Interstitial ordering on the honeycomb lattice, with V₁, V₂, V₄ and V₅

The infinite honeycomb lattice consists of the integer points (x, y) with x − y not divisible by 3, with metric R² = x² + xy + y². Each site has an occupation n = 0 or 1, and H = Σ V nᵢnⱼ, counting each pair once, with couplings labelled by symmetry class. The particles model guest atoms in one gallery of prismatic sites, ignoring any lower symmetry of the host.

class | R² | example | pairs per site
1 | 1 | (1,0) to (0,1) | 3/2
2 | 3 | (2,0) to (0,1) | 3
4 | 7 | (−2,0) to (0,1) | 3
5 | 9 | (−2,0) to (1,0) | 3

Bound the least energy per site E₀ at each filling θ from 0 to 1/2, for (V₁, V₂, V₄, V₅) = (3, 3, 2, 1), (3, 2, 2, 2), (4, 1, 1, 1) and (12, 2, 3, 2).

With spatial averages θ = ⟨n⟩ and P = ⟨nᵢnⱼ⟩, the energy per site is E = (3/2)V₁P₁ + 3V₂P₂ + 3V₄P₄ + 3V₅P₅. An inequality that holds in every state of a small cluster can be averaged over all the cluster's symmetry images. That makes it a linear constraint on these moments in any configuration, periodic or not. Below, a, b, c, … are the values on a cluster's sites, in order, and brackets give the classes of their pairs. Coexisting domains of two structures attain the chord between their points (θ, E). Kanamori's method proves a chord to be E₀ by writing E minus the chord as a sum of nonnegative terms.

For (3, 3, 2, 1), E = (9/2)P₁ + 9P₂ + 6P₄ + 3P₅. A search of periodic cells suggests these structures, with moments (θ, P₁, P₂, P₄, P₅):
I: the empty lattice; (0, 0, 0, 0, 0); E = 0
II: particles only at (0,1), (2,1), with periods (2,2), (−2,4) (8-site 2×2 cell); (1/4, 0, 0, 0, 0); E = 0
III: particles only where x + y ≡ 0 mod 2 (4-site cell); (1/2, 1/6, 1/6, 1/6, 1/6); E = 15/4

Chord I–II is exact, as E = (9/2)P₁ + 9P₂ + 6P₄ + 3P₅ ≥ 0.
On the centred triangle a (−1,0), b (2,0), c (0,1), d (−1,3) [ac, bc, cd in class 2; ab, ad, bd in 5], the integer N = a+b+c+d has ⟨N⟩ = 4θ and ⟨N²⟩ = 4θ + 6P₂ + 6P₅, so (N−1)(N−2) ≥ 0 gives L₁ = 1 − 4θ + 3P₂ + 3P₅ ≥ 0.
On the rhombus a (1,−1), b (−1,0), c (2,0), d (0,1) [ab, ac, ad, bd, cd in 2; bc in 5], N = a+b+c+d has ⟨N⟩ = 4θ and ⟨N²⟩ = 4θ + 10P₂ + 2P₅, so (N−1)(N−2) ≥ 0 gives L₂ = 1 − 4θ + 5P₂ + P₅ ≥ 0.
On a (0,−1), b (1,0), c (2,0), d (−1,1) [bc in 1; ab, ad, bd in 2; ac, cd in 4], N = a+b+c+d has ⟨N⟩ = 4θ and ⟨N²⟩ = 4θ + 2P₁ + 6P₂ + 4P₄, so (N−1)(N−2) ≥ 0 gives L₃ = 1 − 4θ + P₁ + 3P₂ + 2P₄ ≥ 0.
On a (1,0), b (0,1), c (3,1), d (0,2) [ab, bd in 1; ad in 2; ac, cd in 4; bc in 5], N = a+b+c+d has ⟨N⟩ = 4θ and ⟨N²⟩ = 4θ + 4P₁ + 2P₂ + 4P₄ + 2P₅, so (N−1)(N−2) ≥ 0 gives L₄ = 1 − 4θ + 2P₁ + P₂ + 2P₄ + P₅ ≥ 0.
Chord II–III is exact, as E − (15θ − 15/4) = (3/8)L₁ + (3/8)L₂ + (3/2)L₃ + (3/2)L₄ ≥ 0.

So at chemical potential μ the ground state has θ = 1/4 for 0 < μ < 15. A linear program at fixed θ also bounds E₀, starting from the range that the one-site moment leaves each term alone (Fréchet's inequalities). The table gives its bound at the θ of II and III as larger clusters are admitted, and the worst gap there, relative to the 15/8 by which III beats a random arrangement with the same θ, which has E = 45/8.

θ | 1/4 | 1/2 | gap
each term alone (Fréchet) | 0 | 0 | 200%
plus L on ≤ 4 sites | 0 | 15/4 | 0

For (3, 2, 2, 2), E = (9/2)P₁ + 6P₂ + 6P₄ + 6P₅. The candidates are:
I: θ = 0, E = 0
II: θ = 1/4, E = 0
IV: particles only where x − y ≡ 1, 8 mod 9 (6-site cell); (1/3, 1/9, 1/9, 0, 0); E = 7/6
III: θ = 1/2, E = 15/4

Chord I–II is exact, as E = (9/2)P₁ + 6P₂ + 6P₄ + 6P₅ ≥ 0.
Chord II–IV is exact, as E − (14θ − 7/2) = (5/4)L₁ + (9/4)L₄ + (3/2)P₄ ≥ 0.
On a (4,−3), b (1,−1), c (−2,0), d (1,0), e (2,0), f (0,1), g (1,3), add these lines, whose means follow the arrows:
  −(a + c + g) − 2(b + d + e + f) → −11θ
  bd + de + df → 3P₁
  be + bf + ef → 3P₂
  ab + ae + bc + cf + eg + fg → 6P₄
  ad + cd + dg → 3P₅
Over 2⁷ states the least sum is −3, so L₅ = 3 − 11θ + 3P₁ + 3P₂ + 6P₄ + 3P₅ ≥ 0.
Chord IV–III is exact, as E − ((31/2)θ − 4) = L₁ + (3/2)L₄ + (1/2)L₅ ≥ 0.
So θ = 1/4 for 0 < μ < 14 and θ = 1/3 for 14 < μ < 31/2. At θ = 1/2 the linear program's bound, with Fréchet's inequalities always kept, drops from 15/4 to 67/20 without L₁, 7/2 without L₄ and 7/2 without L₅. No other single L matters there.

For (4, 1, 1, 1), E = 6P₁ + 3P₂ + 3P₄ + 3P₅. The candidates are:
I: θ = 0, E = 0
II: θ = 1/4, E = 0
V: particles only at (0,−1), (5,0), (0,1), (2,1), (1,3), (1,5), with periods (3,3), (−3,6) (18-site 3×3 cell); (1/3, 0, 1/9, 1/9, 0); E = 2/3
III: θ = 1/2, E = 5/2

Chord I–II is exact, as E = 6P₁ + 3P₂ + 3P₄ + 3P₅ ≥ 0.
Chord II–V is exact, as E − (8θ − 2) = (1/2)L₁ + (3/2)L₄ + 3P₁ ≥ 0.
On a (2,−2), b (0,−1), c (1,−1), d (3,−1), e (1,0), f (2,0), g (−1,1), k (0,1), l (2,1), m (0,2), add:
  −2(a + b + c + d + f + g + k + l + m) − 4e → −22θ
  2(ce + ef + ek) + ac + bc + df + fl + gk + km → 12P₁
  ae + be + de + eg + el + em → 6P₂
  ak + bf + cl + cm + dk + fg → 6P₄
  ag + al + bd + bm + dm + gl → 6P₅
Over 2¹⁰ states the least sum is −6, so L₆ = 3 − 11θ + 6P₁ + 3P₂ + 3P₄ + 3P₅ ≥ 0.
Chord V–III is exact, as E − (11θ − 3) = L₆ ≥ 0.
So θ = 1/4 for 0 < μ < 8 and θ = 1/3 for 8 < μ < 11. At θ = 1/2 the linear program's bound drops from 5/2 to 2 without L₆. No other single L matters there.

For (12, 2, 3, 2), E = 18P₁ + 6P₂ + 9P₄ + 6P₅. The candidates are:
I: θ = 0, E = 0
II: θ = 1/4, E = 0
V: θ = 1/3, E = 5/3
VI: particles only at (2,−2), (0,−1), (−2,0), (2,0), (4,0), (0,1), (5,1), (−2,2), (1,2), (3,2), (−1,3), (0,4), with periods (4,4), (−4,8) (32-site 4×4 cell); (3/8, 0, 3/16, 1/8, 1/16); E = 21/8
VII: particles only at (1,−3), (2,−2), (0,−1), (−2,0), (2,0), (4,0), (8,0), (−6,1), (0,1), (5,1), (−2,2), (1,2), (3,2), (−1,3), (4,3), (−3,4), (0,4), (2,4), (1,6), (1,8), with periods (5,5), (−5,10) (50-site 5×5 cell); (2/5, 0, 6/25, 3/25, 3/25); E = 81/25
VIII: particles only at (1,−7), (0,−4), (4,−4), (1,−3), (−1,−2), (2,−2), (0,−1), (−7,0), (−2,0), (2,0), (4,0), (8,0), (−4,1), (0,1), (5,1), (9,1), (−2,2), (1,2), (3,2), (−4,3), (−1,3), (4,3), (−3,4), (0,4), (2,4), (−2,5), (3,5), (1,6), (0,8), (0,10), with periods (6,6), (−6,12) (72-site 6×6 cell); (5/12, 0, 5/18, 1/9, 1/6); E = 11/3
IX: particles only at (0,−8), (3,−5), (0,−4), (4,−4), (6,−4), (1,−3), (−1,−2), (2,−2), (6,−2), (−3,−1), (0,−1), (−5,0), (−2,0), (2,0), (4,0), (8,0), (11,0), (−9,1), (−4,1), (0,1), (5,1), (9,1), (−2,2), (1,2), (3,2), (6,2), (−4,3), (−1,3), (4,3), (−3,4), (0,4), (2,4), (5,4), (−5,5), (−2,5), (3,5), (−4,6), (−1,6), (1,6), (0,8), (1,9), (1,11), with periods (7,7), (−7,14) (98-site 7×7 cell); (3/7, 0, 15/49, 5/49, 10/49); E = 195/49
X: particles only where x − y ≡ 2 mod 3 (2-site cell); (1/2, 0, 1/2, 0, 1/2); E = 6

Chord I–II is exact, as E = 18P₁ + 6P₂ + 9P₄ + 6P₅ ≥ 0.
Chord II–V is exact, as E − (20θ − 5) = (1/2)L₁ + (9/2)L₄ + 9P₁ ≥ 0.
Chord V–VI is exact, as E − (23θ − 6) = 3L₄ + L₆ + 6P₁ ≥ 0.
On the parallelogram a (1,0), b (2,0), c (−1,1), d (0,1) [ab, ad, cd in 1; ac, bd in 2; bc in 4], N = a+b+c+d has ⟨N⟩ = 4θ and ⟨N²⟩ = 4θ + 6P₁ + 4P₂ + 2P₄, so (N−1)(N−2) ≥ 0 gives L₇ = 1 − 4θ + 3P₁ + 2P₂ + P₄ ≥ 0.
On a (1,−1), b (3,−1), c (1,0), d (4,0), e (0,1), f (3,1), g (0,2), k (3,2), l (−1,3), m (1,3), add:
  3(d + k) − 5(c + g) − 8(a + e + f + l) → −36θ
  4(ac + ce + eg + gl) → 16P₁
  4(ae + el) − 2cg − 3(bc + bd + gm + km) − 6dk → −12P₂
  4(ag + cf + cl + fg) → 16P₄
  6(cd + gk) + 4ef + 3(bg + bk + cm + dm) → 28P₅
  4(af + al + fl) − 6(ck + dg) → 0, in a further class 6, with R² = 12
Over 2¹⁰ states the least sum is −12, so L₈ = 3 − 9θ + 4P₁ − 3P₂ + 4P₄ + 7P₅ ≥ 0.
Chord VI–VII is exact, as E − ((123/5)θ − 33/5) = (9/5)L₄ + 3L₇ + (3/5)L₈ + 3P₁ ≥ 0.
On a cluster of 16 sites, optimized weights (not listed), checked on all 2¹⁶ states, give L₉ = 10 − 34θ + 18P₁ + 3P₂ + 12P₄ + 12P₅ ≥ 0.
Chord VII–VIII is exact, as E − ((128/5)θ − 7) = (6/5)L₄ + (9/5)L₇ + (2/5)L₉ + 3P₁ ≥ 0.
On (−2,0), (1,0), (0,1) [bc in 1; ac in 4; ab in 5], (a+b+c−1)(a+b+c−2) ≥ 0 gives L₁₀ = 1 − 3θ + P₁ + P₄ + P₅ ≥ 0.
Chord VIII–IX is not proved: E − ((184/7)θ − 563/77) = (78/77)L₄ + (153/77)L₇ + (26/77)L₉ + (72/77)L₁₀ + 3P₁ ≥ 0 falls 2/77 short.
Chord IX–X is not proved: E − ((198/7)θ − 633/77) = (36/77)L₄ + (195/77)L₇ + (12/77)L₉ + (282/77)L₁₀ + 3P₁ ≥ 0 falls 6/77 short, at moments (5/11, 0, 4/11, 1/11, 3/11) for which no structure was found.
So θ = 1/4 for 0 < μ < 20, θ = 1/3 for 20 < μ < 23, θ = 3/8 for 23 < μ < 123/5 and θ = 2/5 for 123/5 < μ < 128/5. This leaves out the structures next to an unproved chord. At θ = 1/2 the linear program's bound drops from 6 to 11/2 without L₇ and 29/5 without L₁₀. No other single L matters there.

The searches whose results were kept took 2 s.